Is there a bond in the 2sσ state of OHe⁹⁺?

An electron in ℝ³ has H = −½Δ − 8/r_A − 2/r_B in atomic units, with A and B fixed R apart. In ξ = (r_A+r_B)/R and η = (r_B−r_A)/R, the level that becomes 2s in the united atom, 2sσ, has axial angular momentum m = 0, one node in ξ and no node in η. With its energy E(R), does W = E + 16/R have a well, or dip under its limit at infinite R?

Bounds are rounded outwards (lower ones down, upper ones up), with distances after "good to" rounded up. The percentage and the limit on t come from the printed numbers, and are rounded down.

At large R, 2sσ becomes A's n = 2 parabolic state with n₁ = 1, n₂ = 0, at −8. There W ≈ −8 + 14/R + 3/(4R²) − 3/(16R³) (uncertified), which repels at long range through the charges 2 and 7 of the fragments.

With E = −2p²/R², 2r_Ar_B(H−E) is the sum of X = −∂(ξ²−1)∂ + p²(ξ²−1) − 10Rξ on ξ > 1 and Y = −∂(1−η²)∂ + p²(1−η²) − 6Rη on |η| < 1. X's second eigenvalue α and Y's lowest β grow with p and cancel at the level, so 2sσ lies above a trial energy exactly when α + β > 0 there. On Laguerre and Legendre series, X and Y are diagonal plus a sum of squares. Dropping the squares beyond a cut gives exact floors under α and β, and zeroing the coefficients beyond it gives ceilings. At R = 15, cuts at N Laguerre and L Legendre terms give:
N | L | W ≥ | W ≤ | above −8?
3 | 8 | −9.947 | −5.890 | undecided
3 | 10 | −8.576 | −6.580 | undecided
3 | 12 | −7.599 | −6.906 | yes
3 | 14 | −7.193 | −7.024 | yes
3 | 16 | −7.088 | −7.056 | yes
3 | 18 | −7.067 | −7.062 | yes

By the virial theorem the product RE falls as R grows, with slope −⟨−½Δ⟩. So a floor under E at R keeps W ≥ −8 inwards as far as (RE + 16)/(−8). From R = 15:
E(15) ≥ −8.14, so RW ≥ 15×(−8.14) + 16 = −106.1, good to 13.3.
E(13.3) ≥ −8.15, so RW ≥ 13.3×(−8.15) + 16 = −92.395, good to 11.6.
E(11.6) ≥ −8.17, so RW ≥ 11.6×(−8.17) + 16 = −78.772, good to 9.9.
E(9.9) ≥ −8.2, so RW ≥ 9.9×(−8.2) + 16 = −65.18, good to 8.2.
E(8.2) ≥ −8.24, so RW ≥ 8.2×(−8.24) + 16 = −51.568, good to 6.5.
E(6.5) ≥ −8.3, so RW ≥ 6.5×(−8.3) + 16 = −37.95, good to 4.8.
E(4.8) ≥ −8.39, so RW ≥ 4.8×(−8.39) + 16 = −24.272, good to 3.1.
E(3.1) ≥ −8.58, so RW ≥ 3.1×(−8.58) + 16 = −10.598, good to 1.4.
E(1.4) ≥ −9.12, so RW ≥ 1.4×(−9.12) + 16 = 3.232, which isn't negative.
These 9 steps (60 ms) prove W ≥ −8 for all R ≤ 15. They exclude neither a well above −8 nor one beyond 15. The 14/R alone would allow steps of 14/8 ≈ 1.75; the first is 1.7, and the shortest but the last 1.7.

At R = 15, E ≤ −8.1300 lies at least 0.13 under −8, which is at least 12.1% of the repulsion 16/15. Multiplying both charges by t and dividing R by t multiplies E by t² and the repulsion by t³, so 2sσ would dip under its limit for t < 0.121.